Casimir inequalities for a spin-½ Heisenberg strip with five sites and one square per cell

Each cell n ∈ ℤ has spins aₙ, bₙ, cₙ, dₙ and fₙ of length ½ (ħ = 1), and

H = Σₙ [aₙ·bₙ + cₙ·dₙ + aₙ·cₙ + bₙ·dₙ + cₙ·fₙ + fₙ·aₙ₊₁].

Bound the ground-state energy per cell, e, in exact rationals by adding angular momenta.

Bounds and percentage ranges are rounded outwards (lower ends down, upper ends up), but a fraction's decimal after ≈ is rounded to the nearest. The gap and percentages come from the printed bounds.

Averaged over n, let x = ⟨aₙ·bₙ + cₙ·dₙ⟩/2, y = ⟨aₙ·cₙ⟩, z = ⟨bₙ·dₙ⟩ and u = ⟨cₙ·fₙ + fₙ·aₙ₊₁⟩/2, so that e = 2x + y + z + 2u. A block here is two groups of spins, with one coupling inside each and one between them. The pairs in a group of total length A add up to [A(A + 1) − Σs(s + 1)]/2, and groups of lengths A ≥ B have a scalar product in [−B(A + 1), AB]. A block's lowest level, averaged over its images under the lattice's symmetries, is a linear inequality on the means, and a linear program combines these.

Single bonds give x ≥ −3/4, y ≥ −3/4, z ≥ −3/4 and u ≥ −3/4, so e ≥ −3/2 − 3/4 − 3/4 − 3/2 = −9/2 = −4.5.

Blocks of three spins:
- d₁·(b₁ + c₁) ≥ −½×(1 + 1), so x + z ≥ −1 (the last optimum had −3/2).
- c₁·(d₁ + f₁) ≥ −½×(1 + 1), so x + u ≥ −1 (was −3/2).
- a₂·(f₁ + c₂) ≥ −½×(1 + 1), so y + u ≥ −1 (was −3/2).
Then e = (x + z) + (x + u) + (y + u) ≥ −1 − 1 − 1 = −3. An optimal point is x = −1/2, y = −1/2, z = −1/2, u = −1/2.

Blocks of up to four spins:
- a₂·(f₁ + b₂ + c₂) ≥ −½×(3/2 + 1), so x + y + u ≥ −5/4 (was −3/2).
- f₁·(c₁ + a₂) ≥ −½×(1 + 1), so u ≥ −1/2.
Then e = (x + y + u) + (x + z) + u ≥ −5/4 − 1 − 1/2 = −11/4 = −2.75. An optimal point is x = −1/4, y = −1/2, z = −3/4, u = −1/2. Such blocks of five or six gain nothing in x, y, z and u alone.

All two-group blocks of up to six among seven consecutive spins (ordered a₁, b₁, c₁, d₁, f₁, a₂, …), with 19 unknowns, stay at −11/4.

From above, take products of blocks in which two groups at full length are coupled to their least total spin. The projection theorem gives the moments, and a bond between blocks has their product. Periods of 1 and 2 cells were searched.
- Single spins, repeated every two cells: point a₁, d₁, f₁, b₂, c₂ up and b₁, c₁, a₂, d₂, f₂ down. Then x = −1/4, y = −1/4, z = −1/4 and u = −1/4, so e ≤ −3/2 = −1.5.
- Pairs, repeated every two cells: couple a₁ with b₁ to a singlet, so that ⟨a₁·b₁⟩ = −3/4; likewise c₁ with d₁; likewise f₁ with a₂; likewise b₂ with d₂; likewise c₂ with f₂. Then x = (−2×3/4 + 2×0)/4 = −3/8, y = 0, z = (0 − 3/4)/2 = −3/8 and u = (−2×3/4 + 2×0)/4 = −3/8, so e ≤ −15/8 = −1.875.
- Up to five spins, repeated every two cells: couple a₁ + d₁ + f₁ (spin 3/2) with b₁ + c₁ (spin 1) to total spin ½, pointing up, so that, for example, ⟨a₁·b₁⟩ = −5/12, ⟨aᶻ₁⟩ = 5/18 and ⟨bᶻ₁⟩ = −1/6; likewise a₂ + d₂ + f₂ with b₂ + c₂, pointing down. Then x = −5/12, y = −5/12, z = −5/12 and u = (−2×25/324 − 2×5/12)/4 = −20/81, so e ≤ −175/81 ≈ −2.1605.

Numerically, weighted clusters of 13 spins certify e ≥ −2.504 (0.3 s for the best cluster tried), and a matrix-product state of bond dimension 32 certifies e ≤ −2.471 (1 s). The gap between the rational bounds −11/4 and −175/81 is 0.590, about 24% of |e| ≈ 2.471. By the numerical bounds, the rational lower bound's own error is 41 to 48% of that gap.

The matrix-product state has x = −0.394, y = −0.358, z = −0.539 and u = −0.393 (uncertified). Its excess over −11/4 is the sum of each inequality's slack times its multiplier:

inequality | slack | multiplier | product
x + y + u ≥ −5/4 | 0.105 | 1 | 0.105
x + z ≥ −1 | 0.067 | 1 | 0.067
u ≥ −1/2 | 0.107 | 1 | 0.107

These products, from the rounded means, add up to 0.279.

With coupling J on the u bonds, e = 2x + y + z + 2Ju. Other blocks then matter too:
- a₁·(b₁ + c₁) ≥ −½×(1 + 1), so x + y ≥ −1.

J | optimal x, y, z, u | e ≥
0 to 1/2 | −1/4, −3/4, −3/4, −1/4 | −2 − (1/2)J
1/2 to 4 | −1/4, −1/2, −3/4, −1/2 | −7/4 − J